Four neutrons in the 0f7/2 shell with J = 0 and J = 6 pairing: bounds on the lowest I = 2 level

Four neutrons occupy one j = 7/2 orbit, a finite basis of 8 states, as in the simplest model of ⁴⁴Ca on a ⁴⁰Ca core. In MeV,
H = −n₀ − 0.25 n₆,
where n_J counts the pairs of angular momentum J = 0, 2, …, 6. Bound E, the lowest of the two levels with total spin I = 2.

After allowing for any numerical error, bounds are rounded outwards (lower ones down, upper ones up). Gaps and percentages come from the printed numbers.

⟨H⟩ depends only on the mean n_J ≥ 0, so minimizing it under any conditions that every state obeys bounds E from below. There are 4·3/2 = 6 pairs, so E ≥ 6·(−1) = −6. Written as a sum over pairs, I² fixes X = 6 n₂ + 20 n₄ + 42 n₆ at I(I + 1) + 4·2·j(j + 1) = 6 + 126 = 132. These sum rules give −3.643, at n₀ = 20/7 and n₆ = 22/7.

The square of the rank-k multipole operator (k = 2, …, 7) can't be negative. Recoupled into pairs, it is G_k = 4 + 2 Σ R_k(J) n_J ≥ 0, with R_k(J) = −8{7/2 7/2 J; 7/2 7/2 k} (a 6j symbol). With v particles unpaired (the seniority), the quasi-spin Casimir gives n₀ = (4 − v)(6 − v)/16. The levels divide into 1 with v = 2 and 1 with v = 4, so n₀ ≤ 1/2.

Of these 7 inequalities the minimum violates four. Each step imposes the violated one that raises the bound most. Bounds come from the unrounded minima.
1. Imposing n₀ ≤ 1/2 gives E ≥ −1.188, at n₀ = 1/2, n₂ = 11/4 and n₆ = 11/4. In its place, G₃ (which was −5.0) would give −2.324, G₇ (which was −1.7) would give −2.420 and G₅ (which was −2.5) would give −2.848.
2. G₃ = 4 − (462 n₀ + 22 n₂ − 202 n₄ + 238 n₆)/231 is −2/21 there. Imposing G₃ ≥ 0 gives E ≥ −1.181, at n₀ = 1/2, n₂ ≈ 2.71, n₄ = 1/14 and n₆ = 49/18.
Now all 7 hold. The linear program's multipliers give a certificate, in which no term after the first is negative in this sector. Using Σ n_J = 6,
H = −85/72 + (353/396) (1/2 − n₀) + (7/96) G₃ − (1/198) (X − 132) ≥ −85/72.
Leaving out one group at a time, the linear program falls to −2.010 without seniority and to −1.188 without the odd-rank G_k, and can spare the even-rank G_k.

Trial states in this sector bound E from above. The best I = 2 vector in 7 determinants (20 ms), with n_J ≈ 0.50, 1.83, 1.50, 2.17, gives E ≤ −1.0416. (The state of seniority 2 does as well, to three decimals.) (A state of greatest G₂ does as well, to three decimals.) The best vector's excess of 0.1394 MeV over −1.181 comes from the certificate's terms (multiplier times value in the unrounded state), led by (7/96)·1.90 for G₃ (99%). The other 1% is rounding.

For O of the form a†a†a† (T1) or a†a†a (T2), the three-body terms of O†O + OO† ≥ 0 cancel, which leaves 16 matrix conditions on the n_J, of size ≤ 4. Step 2 violates nine, above all T2 at rank 1/2. That one implies −16 n₀ + 3 n₂ + 38 n₄ − 15 n₆ ≥ 0, where step 2 has −38, and this cut alone gives −1.093. With all 16, a minimum (uncertified) has n_J ≈ 0.50, 1.83, 1.50, 2.17.
conditions | E ≥ | gap | time
sum rules | −3.643 | 260% | <1 ms
linear program | −1.181 | 14% | 2 ms
+ T1 | −1.0417 | 0.010% | 20 ms
+ T2 | −1.0417 | 0.010% | 30 ms
Gaps to the upper bound are shares of the 1 MeV spread of the pair energies. So −1.0417 ≤ E ≤ −1.0416 MeV, with the lower bound from the T1 row, whose own certificate isn't printed.

Adding ⟨H⟩ ≤ −1.04 and extremizing each n_J encloses its mean in the true lowest state.
J | linear program | + T1, T2
0 | 0.35 to 0.50 | 0.49 to 0.50
2 | 1.82 to 2.92 | 1.82 to 1.84
4 | 0.00 to 1.52 | 1.49 to 1.52
6 | 2.16 to 2.75 | 2.16 to 2.17
An average state has n₀ = 3/14, so the lowest one has at least 2.2 times as many J = 0 pairs.